Grand potential of free fermions on the medial bow-tie lattice with two types of bond at T = 1/2

The infinite medial bow-tie lattice has sites A to E in each cell (r₁,r₂). With a bare letter meaning cell 0, the bonds of type 1 are the translates of A–B, A–C, A–D(0,−1), A–E(0,−1), B–C, B–D, C–E and D–E; those of type 2 are the translates of B–C(−1,0) and D–E(−1,0). Spinless fermions hop with the one-particle matrix h, whose elements are −3 on type 1 and −1 on type 2, with site energies 2 on A and 0 on B, C, D, E measured from the chemical potential. With Boltzmann's constant 1, bound W = 1/5 − T ln 2 − Ω, where Ω is the grand potential per site.

Bounds are rounded outwards (lower ones down, upper ones up), and the gaps between them come from the printed numbers.

Over h's eigenvalues ε, Ω = ⟨ε⟩/2 − T⟨ln 2cosh(ε/2T)⟩. So W is the mean of g(x) = (1/2) ln cosh(√x) over the spectrum of x = h². As a sum of T ln(1 + x/ν²) over Matsubara frequencies ν, g has derivatives of alternating sign. The absolute entries of h map the site weights (4, 3, 3, 3, 3) to (44, 33, 33, 33, 33), at most 11 times as much, so x ≤ 121.

Summing the squares in a row of hᵏ gives the diagonal of h²ᵏ.
At A, h²: 4×3² + 2² = 40; h⁴: 40² + 4×9² + 8×3² = 1996; h⁶: 4×159² + 2×54² + 44² + 4×36² + 6×18² + 4×9² + 4×3² = 116380.
At B, C, D and E, h²: 3×3² + 1² = 28; h⁴: 28² + 18² + 4×9² + 6² + 4×3² = 1504.

For k = 0, 1, …, the moments mₖ = ⟨xᵏ⟩ begin 1, 152/5, 8012/5, 495356/5, 34341164/5, 2587094372/5, 206730613796/5. The means of (121 − x)xᵏ begin 453/5, 2076, 474096/5, 25596912/5, 1568186472/5, 106307805216/5.

A Gauss, Radau or Lobatto rule replaces the spectrum by a few weighted nodes with the same moments up to order K, fixing none, one or both ends of x's range as nodes. The others are the roots of a polynomial that is orthogonal under the weight which vanishes at those ends. The rule integrates a Hermite interpolant of g, whose remainder has one sign, so rules with a node at 0 give lower bounds and the others upper bounds.
K = 1: Lobatto gives (453/605) g(0) + (152/605) g(121), so W ≥ 1.294.
   Gauss gives g(152/5), so W ≤ 2.411.
K = 2: Radau gives 0.4233 g(0) + 0.5767 g(2003/38), so W ≥ 1.893.
   Radau gives 0.92368 g(3460/151) + 0.076322 g(121) ≈ 1.891 + 0.393, so W ≤ 2.284.
K = 3: Lobatto gives 0.3731 g(0) + 0.60341 g(45.674) + 0.023469 g(121) ≈ 0 + 1.8299 + 0.1209, so W ≥ 1.950.
   Gauss, from the roots of 157x² − 11657x + 102796, gives 0.62500 g(10.227) + 0.3750 g(64.02) ≈ 0.7833 + 1.3703, so W ≤ 2.154.
K = 4: Radau, from the roots of 25699x² − 2895983x + 68897776, gives 0.3199 g(0) + 0.5183 g(34.12) + 0.1618 g(78.56) ≈ 0 + 1.334 + 0.661, so W ≥ 1.995.
   Radau, from the roots of 27526x² − 1716637x + 10526988, gives 0.5322 g(6.895) + 0.4559 g(55.47) + 0.01190 g(121) ≈ 0.516 + 1.540 + 0.061, so W ≤ 2.117.
K = 5: Lobatto, from the roots of x² − 101.21x + 2156.6, gives 0.30695 g(0) + 0.46828 g(30.50) + 0.22031 g(70.71) + 0.0044589 g(121) ≈ 0 + 1.1308 + 0.8499 + 0.0230, so W ≥ 2.003.
   Gauss, from the roots of 680246x³ − 87622659x² + 2637968481x − 7180480556, gives 0.4082 g(3.017) + 0.4842 g(41.51) + 0.1076 g(84.29) ≈ 0.219 + 1.392 + 0.457, so W ≤ 2.068.

Gaps are relative to the last row's midpoint, W ≈ 2.03, and some odd K are skipped.
K | W ≥ | W ≤ | gap/W
6 | 2.014 | 2.057 | 2.1%
7 | 2.017 | 2.043 | 1.3%
8 | 2.023 | 2.040 | 0.84%
10 | 2.0280 | 2.0352 | 0.35%
12 | 2.0298 | 2.0332 | 0.17%
14 | 2.0308 | 2.0324 | 0.079%
16 | 2.03132 | 2.03202 | 0.034%
18 | 2.03152 | 2.03186 | 0.017%
20 | 2.03161 | 2.03178 | 0.0084%
These rules and 20 exact moments took 0.3 s. The high-temperature series begins 38/5 − 2003/30 + 247678/225 − 145949947/6300 ≈ −22125, with growing terms. Over a range of T, K = 8 gives:
T | W ≥ | W ≤
2 | 1.347604 | 1.347624
1 | 1.7722 | 1.7741
1/2 | 2.023 | 2.040
1/4 | 2.151 | 2.197
1/8 | 2.215 | 2.282

Now reverse the hopping's sign on the A–C and A–E(0,−1) bonds.
At A, h²: 4×3² + 2² = 40; h⁴: 40² + 4×15² + 4×9² + 4×3² = 2860; h⁶: 260² + 4×195² + 4×72² + 2×54² + 6×18² + 4×15² + 4×9² = 249436.
At B, C, D and E, h²: 3×3² + 1² = 28; h⁴: 28² + 18² + 15² + 4×9² + 6² + 3×3² = 1720.
The moments become 1, 152/5, 1948, 790844/5, 72319148/5, 7053529412/5, …, first differing at m₂. With the same K for both models, it takes K = 6 to prove that this raises Ω, by W ≤ 2.003 against the old bound, W ≥ 2.014.